Two-sided Dirac bounds for a muon bound to a hollow Cr nucleus

In the continuum in three dimensions (ħ = c = 1, unit mass), the radial Dirac equations are G′ + κG/r = (1 + E − V)F and F′ − κF/r = (1 − E + V)G, with V = −0.175/1.9 for r < 1.9 and −0.175/r beyond. This models a fixed nucleus with Z = 24, with rounded parameters and no other forces, and mc² is taken as 105.7 MeV. Bound the lowest level above −1 for κ = 2 (3d3/2) and κ = −4 (4f7/2). Errors are relative to the binding energy 1 − E.

Bounds are rounded outwards (lower ones down, upper ones up). Errors come from the printed numbers; those marked "under" are worst cases, rounded up.

Eliminating F shows that Q = ∫[(G′ + κG/r)²/(1 + E − V) + (1 − E + V)G²] dr vanishes on an eigenfunction. Its denominator is positive for E > −1, as V ≤ 0. Completing the square with any guess y(r) for −F/G gives Q ≥ ∫(1 + y²)(L − E)G² dr, where L = V + (1 − y² + y′ − 2κy/r)/(1 + y²). So E ≥ inf L. Since Q falls as E rises, any G with Q < 0 at a trial energy under 1 puts a level below it (Talman's minimax). Averages are taken in G². From a simple start, and with coefficients from convex optimization, each step adds the term that does best and can be rounded and proved in interval arithmetic, with near ties going to the shorter formula. A few of the others, picked by rank, are compared with it, using unrounded and uncertified optima. The tables give L at a few radii, the lower bound's error, and the time to round and prove it. Errors are measured from the middle of a validated node count's interval.

Take κ = 2 (3d3/2).
1. With y = −2.388/r + 0.028, y′ − 4y/r = 11.94/r² − 0.112/r and L ≥ 0.998253, tightest at r ≈ 54.
2. Adding r/(4 + r²) removes 98% of the error. That gain would be 97% as large with r/(2 + r) and 46% with r/(50 + r). With y = −1.5/r + 0.02915 − 0.99307r/(4 + r²), y′ − 4y/r = 7.5/r² − 0.1166/r + 0.99307(12 + 5r²)/(4 + r²)² and L ≥ 0.99829358, tightest at r ≈ 21 and 56.
3. Adding 1/(2 + r) removes 99% of the error. That gain would be 97% as large with r/√(100 + r²) and 54% with r e^(−0.01r). With y = −2.25/r + 0.0292165 − 0.1129r/(4 + r²) − 0.137971/(2 + r), y′ − 4y/r = 11.25/r² − 0.116866/r + 0.1129(12 + 5r²)/(4 + r²)² + 0.137971(8 + 5r)/(r(2 + r)²) and L ≥ 0.9982942449, tightest at r ≈ 51.
A node count gives 0.9982942514 < E < 0.9982942515.
step | L(20) | L(37) | L(57) | L(83) | L(100) | error | time
1 | 0.998730 | 0.998290 | 0.998254 | 0.998274 | 0.998290 | 2.4% | 70 ms
2 | 0.99829369 | 0.99829402 | 0.99829359 | 0.99829407 | 0.99829458 | 0.039% | 0.2 s
3 | 0.9982942537 | 0.9982942477 | 0.9982942453 | 0.9982942482 | 0.9982942498 | 0.00038% | 0.4 s
G = r³ e^(−0.059r) has ⟨V⟩ ≈ −0.00344166659 and ⟨(5/r − 0.059)²/(1.99829435 − V)⟩ ≈ 0.00173601209, whose sum is below −0.00170565, so E ≤ 0.99829435 (0.0058%). G = r^2.96 e^(−0.0578r) has ⟨V⟩ ≈ −0.00341722964 and ⟨(4.96/r − 0.0578)²/(1.99829428 − V)⟩ ≈ 0.00171150735, whose sum is below −0.00170572, so E ≤ 0.99829428 (0.0017%). The Schrödinger equation gives about 0.99829861, rest mass included, which these bounds exclude even without the node count.

Take κ = −4 (4f7/2). As V ≥ −0.175/r, E ≥ √(1 − (0.175/4)²) ≥ 0.9990425103567 (under 7×10⁻⁷%).
1. With y = 0.0218855 − 0.000000023r/(5 + r), y′ + 8y/r = 0.175084/r − 0.000000023(45 + 8r)/(5 + r)² and L ≥ 0.999042510341, tightest at r ≈ 110.
A node count gives 0.99904251035 < E < 0.99904251036.
step | L(40) | L(68) | L(99) | L(140) | L(200) | error | time
1 | 0.999042510524 | 0.999042510366 | 0.999042510342 | 0.999042510344 | 0.999042510354 | under 2×10⁻⁶% | 70 ms
G = r⁴ e^(−0.044r) has ⟨V⟩ ≈ −0.00192500000 and ⟨0.044²/(1.999042533 − V)⟩ ≈ 0.00096753207, whose sum is below −0.000957467, so E ≤ 0.999042533 (0.0024%). G = r^3.99 e^(−0.0437r) has ⟨V⟩ ≈ −0.0019166666667 and ⟨(0.01/r + 0.0437)²/(1.999042511 − V)⟩ ≈ 0.0009591775041, whose sum is below −0.000957489, so E ≤ 0.999042511 (0.000067%).

Without the node counts, the best bounds above put E(−4) − E(2) between 0.0790879 and 0.0790918 MeV.